Dicke model of 20 + 20 qubits with a direct dipole coupling

Qubits with Pauli matrices X, Y, Z form groups of N = 20 and 20, and Σₛ sums over group s. They couple to an untruncated mode through q = a + a† and yₛ = ΣₛXᵢ/√Nₛ. In units of a's quantum,
H = a†a + 0.125Σ₁Zᵢ + 2Σ₂Zᵢ + 0.4qy₁ + 0.6qy₂ + 0.1y₁².
Enclose the ground energy E over all spin sectors, and ⟨q²⟩.

Bounds are rounded outwards (lower ones down, upper ones up), and product states' energies are rounded up. Gaps come from the printed numbers.

With |A|² = A†A, a†a = |a − a†|²/4 + q²/4 − 1/2, so the commuting coordinates x = (q, y₁, y₂) have the potential xᵀKx/4, with K = [1, 0.8, 1.2; 0.8, 0.4, 0; 1.2, 0, 0]. The qubits' splittings are Δ = 0.25, 4. If each group were an oscillator (Holstein–Primakoff), the squared frequencies would be the eigenvalues of diag(1, 0.25, 4)(K + diag(0, 0.25, 4)), so z³ − 17.1625z² + 12.8425z + 0.896 = 0 and z ≈ −0.0642, 0.852, 16.4. A negative root means that ⟨X⟩ = 0 is unstable at large N, so there is no estimate. A product state with ⟨X⟩ = 0.907, 0.314, and each mode in its best Gaussian state, gives E ≤ −43.4431. Ritz's method on 7936 permutation-symmetric states about it gives E ≤ −43.5389, a gain of C ≈ 0.0958.

From below, subtract |A|²/4 for one operator A on each mode and each qubit, as if the ground state were a Gaussian in x.
For a: A = (a − a†) + 0.863q + 0.958y₁ + 0.259y₂. Its commutator leaves (0.863 − 1)/2 = −0.0685.
For a qubit of group 1: A = −icY + 0.757(X − y₁/√20) + (0.155q + 0.201y₁ − 0.01y₂)/√20. Its own X has the weight 0.757 + (0.201 − 0.757)/20 = 0.7292, so c = 0.25/0.7292 ≈ 0.34284 makes the commutator supply 0.125Z. In the sum over the group, Σ(X − y/√N)² = N − y² and its cross terms cancel, so the group costs 20(c² + 0.757²)/4 ≤ 3.453.
For a qubit of group 2: A = −icY + 2.054(X − y₂/√20) + (0.48q − 0.121y₁ + 2.037y₂)/√20. Its own X has the weight 2.054 + (2.037 − 2.054)/20 = 2.05315, so c = 4/2.05315 ≈ 1.94823, and the cost is 20(c² + 2.054²)/4 ≤ 40.0726.
Let W's rows be the linear forms in x that end each A. What is left of K is
K + diag(0, 0.757², 2.054²) − WᵀW = [0.000806, 0.000171, 0.000273; 0.000171, 0.000243, 0.000365; 0.000273, 0.000365, 0.002366].
That is positive semidefinite, with the nonzero pivots 8.1e-4, 2.1e-4, 0.0018, so E ≥ −0.0685 − 3.453 − 40.0726 = −43.5941.

With more digits, and with parts of W left out:
restriction | lower bound | gap/C | time
no x in the mode's A (adiabatic) | −43.946 | 4.2 | 9 ms
W diagonal | −45.576 | 21 | 10 ms
no q in the qubits' A | −43.878 | 3.5 | 10 ms
no y in the mode's A | −43.936 | 4.1 | 9 ms
no restriction | −43.5879 | 0.51 | 10 ms

Re-optimized squares give H + 0.01q² ≥ −43.3595 and H − 0.01q² ≥ −43.8549. Subtracting E ≤ −43.5389 and dividing shows 17.94 ≤ ⟨q²⟩ ≤ 31.6 in the ground state, where a's vacuum has 1.

With one thing changed, and C taken afresh in each row:
change | product state's ⟨X⟩ | its energy | oscillator estimate | E | gap/C
mode–qubit couplings × 0.25 | 0, 0 | −42.400000 | −42.432568 | [−42.432273, −42.432193] | 0.0025
× 0.5 | 0, 0 | −42.400000 | −42.462916 | [−42.462758, −42.462680] | 0.0012
× 0.75 | 0, 0 | −42.40000 | −42.53190 | [−42.53205, −42.53180] | 0.0019
× 1.5 | 0.996, 0.754 | −57.087 | unstable | [−57.219, −57.141] | 1.4
× 2 | 0.999, 0.916 | −86.241 | unstable | [−86.361, −86.263] | 4.5
each N × 4 | 0.901, 0.312 | −173.827 | unstable | [−173.972, −173.923] | 0.51
each N × 20 | 0.9, 0.312 | −869.212 | unstable | [−869.356, −869.308] | 0.50